A rotor, row by row in Fourier space

(a) A particle on a ring has H = p² + V on 2π-periodic functions, with p = −i d/dθ and V = −cos θ − 2 cos 3θ. Enclose its lowest energy E₀.
(b) As in (a), with H = (p − 1/4)² + V.
(c) As in (a), with H = (p − 1/3)² + V.

Bounds are rounded outwards (lower ones down, upper ones up). Gaps and percentages come from the rounded numbers as printed.

(a) On e^(inθ), H has the diagonal dₙ = n², with −1/2 at distance 1 and −1 at distance 3. For weights wₙ > 0, 2|ab| ≤ ta² + b²/t with t = wₘ/wₙ on each link shows that H ≥ E if (dₙ − E)wₙ ≥ Σ|Hₙₘ|wₘ, summed over m ≠ n, in every row. Start from w = 1 and raise the weights to the least integers that work.

For E = −1 the weights are 2, 4, 6, 4, 2 at n = −2, …, 2, and by symmetry half the rows suffice:
  n = 0: 1·6 = 6 ≥ (1/2)(4 + 4) + (1 + 1) = 6
  n = 1: 2·4 = 8 ≥ (1/2)(6 + 2) + (2 + 1) = 7
  n = 2: 5·2 = 10 ≥ (1/2)(4 + 1) + (4 + 1) = 15/2
Further out w = 1, the left side is at least 10 and the right at most 17/2. So E₀ ≥ −1.

For E = −3/4 the weights are 2, 3, 8, 16, 8, 3, 2 at n = −3, …, 3, and by symmetry half the rows suffice:
  n = 0: (3/4)·16 = 12 ≥ (1/2)(8 + 8) + (2 + 2) = 12
  n = 1: (7/4)·8 = 14 ≥ (1/2)(16 + 3) + (3 + 1) = 27/2
  n = 2: (19/4)·3 = 57/4 ≥ (1/2)(8 + 2) + (8 + 1) = 14
  n = 3: (39/4)·2 = 39/2 ≥ (1/2)(3 + 1) + (16 + 1) = 19
Further out w = 1, the left side is at least 67/4 and the right at most 21/2. So E₀ ≥ −3/4 = −0.75.

The amplitudes 1, 2, 3, 8, 17, 8, 3, 2, 1 from n = −4 give E₀ ≤ [16 + 36 + 36 + 64 + 64 + 36 + 36 + 16 − (2 + 6 + 24 + 136 + 136 + 24 + 6 + 2) − 2(8 + 34 + 24 + 24 + 34 + 8)]/(1 + 4 + 9 + 64 + 289 + 64 + 9 + 4 + 1) = −296/445 < −0.665.

So −0.750 ≤ E₀ ≤ −0.665, a gap of 3.7% of the zero-point energy (2.32). Numerically (uncertified) E₀ ≈ −0.6848. On the same scale the lower bounds −1.000 and −0.750 miss it by 14% and 2.8%, and the upper by 0.85%.

(b) On e^(inθ), H has the diagonal dₙ = (n − 1/4)², with −1/2 at distance 1 and −1 at distance 3.

For E = −1 the weights are 2, 3, 6, 5, 2 at n = −2, …, 2:
  n = −2: (97/16)·2 = 97/8 ≥ (1/2)(1 + 3) + (1 + 5) = 8
  n = −1: (41/16)·3 = 123/16 ≥ (1/2)(2 + 6) + (1 + 2) = 7
  n = 0: (17/16)·6 = 51/8 ≥ (1/2)(3 + 5) + (1 + 1) = 6
  n = 1: (25/16)·5 = 125/16 ≥ (1/2)(6 + 2) + (2 + 1) = 7
  n = 2: (65/16)·2 = 65/8 ≥ (1/2)(5 + 1) + (3 + 1) = 7
Further out w = 1, the left side is at least 137/16 and the right at most 17/2. So E₀ ≥ −1.

For E = −3/4 the weights are 3, 5, 10, 26, 18, 6, 4, 2 at n = −3, …, 4:
  n = −3: (181/16)·3 = 543/16 ≥ (1/2)(1 + 5) + (1 + 26) = 30
  n = −2: (93/16)·5 = 465/16 ≥ (1/2)(3 + 10) + (1 + 18) = 51/2
  n = −1: (37/16)·10 = 185/8 ≥ (1/2)(5 + 26) + (1 + 6) = 45/2
  n = 0: (13/16)·26 = 169/8 ≥ (1/2)(10 + 18) + (3 + 4) = 21
  n = 1: (21/16)·18 = 189/8 ≥ (1/2)(26 + 6) + (5 + 2) = 23
  n = 2: (61/16)·6 = 183/8 ≥ (1/2)(18 + 4) + (10 + 1) = 22
  n = 3: (133/16)·4 = 133/4 ≥ (1/2)(6 + 2) + (26 + 1) = 31
  n = 4: (237/16)·2 = 237/8 ≥ (1/2)(4 + 1) + (18 + 1) = 43/2
Further out w = 1, the left side is at least 301/16 and the right at most 13. So E₀ ≥ −3/4 = −0.75.

The amplitudes 1, 2, 5, 14, 9, 3, 2, 1 from n = −3 give E₀ ≤ [169/16 + 81/4 + 625/16 + 49/4 + 729/16 + 441/16 + 121/4 + 225/16 − (2 + 10 + 70 + 126 + 27 + 6 + 2) − 2(14 + 18 + 15 + 28 + 9)]/(1 + 4 + 25 + 196 + 81 + 9 + 4 + 1) = −3383/5136 < −0.658.

So −0.750 ≤ E₀ ≤ −0.658, a gap of 4.0% of the zero-point energy (2.32). Numerically (uncertified) E₀ ≈ −0.6761. On the same scale the lower bounds −1.000 and −0.750 miss it by 14% and 3.2%, and the upper by 0.78%.

(c) On e^(inθ), H has the diagonal dₙ = (n − 1/3)², with −1/2 at distance 1 and −1 at distance 3.

For E = −1 the weights are 2, 4, 8, 6, 3, 2 at n = −2, …, 3:
  n = −2: (58/9)·2 = 116/9 ≥ (1/2)(1 + 4) + (1 + 6) = 19/2
  n = −1: (25/9)·4 = 100/9 ≥ (1/2)(2 + 8) + (1 + 3) = 9
  n = 0: (10/9)·8 = 80/9 ≥ (1/2)(4 + 6) + (1 + 2) = 8
  n = 1: (13/9)·6 = 26/3 ≥ (1/2)(8 + 3) + (2 + 1) = 17/2
  n = 2: (34/9)·3 = 34/3 ≥ (1/2)(6 + 2) + (4 + 1) = 9
  n = 3: (73/9)·2 = 146/9 ≥ (1/2)(3 + 1) + (8 + 1) = 11
Further out w = 1, the left side is at least 109/9 and the right at most 21/2. So E₀ ≥ −1.

For E = −3/4 the weights are 3, 5, 10, 28, 21, 7, 5, 2 at n = −3, …, 4:
  n = −3: (427/36)·3 = 427/12 ≥ (1/2)(1 + 5) + (1 + 28) = 32
  n = −2: (223/36)·5 = 1115/36 ≥ (1/2)(3 + 10) + (1 + 21) = 57/2
  n = −1: (91/36)·10 = 455/18 ≥ (1/2)(5 + 28) + (1 + 7) = 49/2
  n = 0: (31/36)·28 = 217/9 ≥ (1/2)(10 + 21) + (3 + 5) = 47/2
  n = 1: (43/36)·21 = 301/12 ≥ (1/2)(28 + 7) + (5 + 2) = 49/2
  n = 2: (127/36)·7 = 889/36 ≥ (1/2)(21 + 5) + (10 + 1) = 24
  n = 3: (283/36)·5 = 1415/36 ≥ (1/2)(7 + 2) + (28 + 1) = 67/2
  n = 4: (511/36)·2 = 511/18 ≥ (1/2)(5 + 1) + (21 + 1) = 25
Further out w = 1, the left side is at least 703/36 and the right at most 13. So E₀ ≥ −3/4 = −0.75.

The amplitudes 1, 2, 4, 12, 9, 3, 2, 1 from n = −3 give E₀ ≤ [100/9 + 196/9 + 256/9 + 16 + 36 + 25 + 256/9 + 121/9 − (2 + 8 + 48 + 108 + 27 + 6 + 2) − 2(12 + 18 + 12 + 24 + 9)]/(1 + 4 + 16 + 144 + 81 + 9 + 4 + 1) = −1537/2340 < −0.656.

So −0.750 ≤ E₀ ≤ −0.656, a gap of 4.0% of the zero-point energy (2.33). Numerically (uncertified) E₀ ≈ −0.6716. On the same scale the lower bounds −1.000 and −0.750 miss it by 14% and 3.4%, and the upper by 0.67%.